An infinite octahedral (1T) layer of SnSe₂, with a cell of 7.4 bohr and model ions

The sheet has two axes of 7.4 bohr at 120°, and each cell holds Sn at (0, 0, 0) and Se at ±(1/3, 2/3, 2.8), given as two fractions of those axes and a height z in bohr. The atoms are clamped model ions, with Z = 4, r_c = 1.1 for Sn, and Z = 6, r_c = 0.85 for Se. They repel as point charges, and attract an electron by −Z[erf(2r/r_c + 2) + erf(2r/r_c − 2)]/2r. Electrons, N = 16 per cell, move in all of three-dimensional space with kinetic energy p²/2 and repulsion 1/r (atomic units). Bound the ground-state energy per cell, e, in the limit of large periodic supercells. Then do the same for a second geometry (sheet of corner-sharing squares), with N = 16. That sheet has two perpendicular axes of 9.6 bohr, and each cell holds Sn at (0, 0, 0) and Se at (1/2, 0, 0), (0, 1/2, 0), given as two fractions of those axes and a height z in bohr.

Bounds are rounded outwards (lower ones down, upper ones up). Gaps, percentages and bounds on energy differences come from the printed numbers.

From below. Replace the repulsion by erf(r/s)/r with s = 1.6, which is smaller and has a positive Fourier transform. Its energy then lies above its tangent at any reference charge (Onsager). Neutralize each ion by Gaussian clouds ∝ exp(−r²/w²), with the charges Sn 4 (w = 2.5); Se 6 (w = 1.7). The electrons become independent, and a cloud of charge q adds q erf(r/√(w² + s²))/r to its ion's potential, which makes it short-ranged:

r | 0.5 | 1 | 2 | 3 | 4
Sn | 1.0 | −0.13 | −0.66 | −0.20 | −0.057
Se | 1.4 | −1.4 | −0.68 | −0.14 | −0.023

The constants per cell are −N/(s√π) = −5.642 for the electrons' self-energy, −16.392 for the clouds', and 1.043 from the leftover repulsions Σqq′ erfc(d/√(w² + w′² + s²))/d between sites at distance d. They come from these pairs, at unrounded d:

pair | d | number per cell | energy
Sn–Se | 5.108 | 6 | 0.978
Se–Se | 7.044 | 3 | 0.009
Sn–Sn | 7.400 | 3 | 0.045
Se–Se | 7.400 | 6 | 0.008
Sn–Se | 8.992 | 6 | 0.003
others | – | – | 5×10⁻⁵

Neumann walls can only lower the levels, so cut space at a centred slab of thickness 16. Outside it the potential exceeds −0.0020, so nothing there lies below the Fermi level, −0.157. Each screened ion's potential is negative from the walls on, so adding its mirror images lowers the potential inside and makes it periodic. Those bands are certified with 1977 cosine and plane waves, where a Schur complement for the others costs 0.012, and on 81 k-points, where concavity in k costs 0.032. With both allowances they sum to at least −5.279, and the occupied ones, with all but the farthest waves' part of that complement, are:

band | near k = 0 | sampled range | electrons | energy
1 | −0.656 | −0.656 to −0.615 | 2 | −1.265
2 | −0.619 | −0.619 to −0.612 | 2 | −1.227
3 | −0.317 | −0.368 to −0.317 | 2 | −0.700
4 | −0.171 | −0.282 to −0.171 | 2 | −0.518
5 | −0.171 | −0.266 to −0.171 | 2 | −0.462
6 | −0.170 | −0.242 to −0.170 | 2 | −0.411
7 | −0.170 | −0.182 to −0.161 | 2 | −0.342
8 | −0.165 | −0.167 to −0.157 | 2 | −0.321
The energies total −5.246. Concavity, the farthest waves and rounding take off another 0.033.

From above. Take Bloch orbitals that vanish on the walls (1868 waves, periodic parts frozen around each of 25 k-points). Confining the electric field to the slab can only raise its energy (Thomson), which bounds the electrostatics by an Ewald sum over mirror images, whose cores only repel. The freezing damps exchange at separation r by no more than a factor 1 − (r/17)², and what lies beyond is negative and dropped.

trial state | kinetic | ions and Hartree ≤ | exchange ≤ | e ≤ | time
unpolarized | 7.262 | −24.548 | −4.496 | −21.78 | 16 s

The lower bound depends on the clouds as follows, each with its own s. The sums list the three constants in the order above, and gaps are relative to the trial state's exchange energy.

clouds | s | constants + bands | e ≥ | gap to −21.78, over 4.496 | time
points (w = 0) | 2.4 | −3.761 − 20.687 + 0.075 − 4.800 | −29.18 | 165% | 12 s
Sn 4 (w = 2.5); Se 6 (w = 1.7) | 1.6 | −5.642 − 16.392 + 1.043 − 5.279 | −26.27 | 100% | 11 s
Sn 4 (w = 2.5); Se 3.4 (w = 1.8) + 2.6 (w = 1.7) | 1.6 | −5.642 − 16.073 + 1.094 − 5.650 | −26.28 | 100% | 11 s

At fixed clouds, s trades two losses, measured here in the best trial state: the dropped repulsion erfc(r/s)/r, mirror images included, and the energy of the density's fluctuations about its mean.

s | dropped repulsion | fluctuations | constants + bands | e ≥
0.72 | 0.396 | 8.38 | −12.538 − 18.688 + 0.593 − 1.218 | −31.86
1.1 | 0.936 | 4.40 | −8.206 − 17.802 + 0.734 − 2.237 | −27.52
1.6 | 1.99 | 2.31 | −5.642 − 16.392 + 1.043 − 5.279 | −26.27
2 | 3.08 | 1.53 | −4.514 − 15.212 + 1.423 − 8.445 | −26.75
2.4 | 4.35 | 1.07 | −3.761 − 14.070 + 1.949 − 11.922 | −27.81

The walls can also be moved in. The spreads are the electrons' uncertified rms z.

slab | potential outside ≥ | e ≥ (Neumann) | spread | e ≤ (Dirichlet) | spread
12 | −0.11 | −26.40 | 2.85 | −21.60 | 2.72
14 | −0.017 | −26.29 | 2.80 | −21.75 | 2.79
16 | −0.0020 | −26.27 | 2.78 | −21.78 | 2.81

So −26.27 ≤ e ≤ −21.78, a gap of 0.281 per electron. Per cell it is 100% of the trial exchange energy and 21% of the upper bound's size. Narrowing the slab to 12 costs 0.13 below and 0.18 above. At s = 1.6 the two losses make up 44.3% and 51.4% of the gap, and the band sum's allowances 1.0%, which leaves 3.3% for the rest.

The second sheet. With s = 1.6 and the clouds Sn 2.1 (w = 2.5) + 1.9 (w = 2.6); Se 6 (w = 1.7), the pair terms include 0.990 from 4 Sn–Se at 4.800, 0.019 from 4 Se–Se at 6.788 and 0.002 from 2 Sn–Sn at 9.600. In a slab of 12, the floor outside is −0.0038 and the bands fill to −0.132:

band | parity | near k = 0 | sampled range | electrons | energy
1 | even in z | −0.643 | −0.643 to −0.623 | 2 | −1.265
2 | even in z | −0.604 | −0.620 to −0.604 | 2 | −1.229
3 | even in z | −0.324 | −0.417 to −0.324 | 2 | −0.744
4 | even in z | −0.301 | −0.301 to −0.215 | 2 | −0.541
5 | even in z | −0.235 | −0.235 to −0.183 | 2 | −0.401
6 | odd in z | −0.200 | −0.200 to −0.166 | 2 | −0.366
7 | odd in z | −0.141 | −0.160 to −0.141 | 2 | −0.308
8 | even in z | −0.143 | −0.153 to −0.103 | 1.33 | −0.199
9 | even in z | −0.136 | −0.136 to −0.058 | 0.67 | −0.089
The energies total −5.142. Concavity, the farthest waves and rounding take off another 0.048.

trial state | kinetic | ions and Hartree ≤ | exchange ≤ | e ≤ | time
unpolarized | 7.187 | −24.461 | −4.348 | −21.62 | 12 s

clouds | s | constants + bands | e ≥ | gap to −21.62, over 4.348 | time
points (w = 0) | 2.4 | −3.761 − 20.687 + 0.095 − 4.785 | −29.14 | 173% | 5 s
Sn 4 (w = 2.6); Se 6 (w = 1.7) | 1.6 | −5.642 − 16.317 + 1.063 − 5.281 | −26.18 | 105% | 5 s
Sn 2.1 (w = 2.5) + 1.9 (w = 2.6); Se 6 (w = 1.7) | 1.6 | −5.642 − 16.356 + 1.011 − 5.190 | −26.18 | 105% | 5 s

s | dropped repulsion | fluctuations | constants + bands | e ≥
0.72 | 0.385 | 8.52 | −12.538 − 18.643 + 0.624 − 1.287 | −31.85
1.1 | 0.907 | 4.53 | −8.206 − 17.761 + 0.748 − 2.286 | −27.51
1.6 | 1.91 | 2.42 | −5.642 − 16.356 + 1.011 − 5.190 | −26.18
2 | 2.93 | 1.62 | −4.514 − 15.180 + 1.320 − 8.246 | −26.62
2.4 | 4.09 | 1.16 | −3.761 − 14.043 + 1.730 − 11.561 | −27.64

slab | potential outside ≥ | e ≥ (Neumann) | spread | e ≤ (Dirichlet) | spread
7 | −0.24 | −26.74 | some at the floor | −21.24 | 1.20
10 | −0.021 | −26.20 | 1.36 | −21.59 | 1.36
12 | −0.0038 | −26.18 | 1.35 | −21.62 | 1.39

So −26.18 ≤ e ≤ −21.62, a gap of 0.285 per electron. Per formula unit, the second energy minus the first lies between −4.40 and 4.65, though the upper bounds alone differ by 0.16.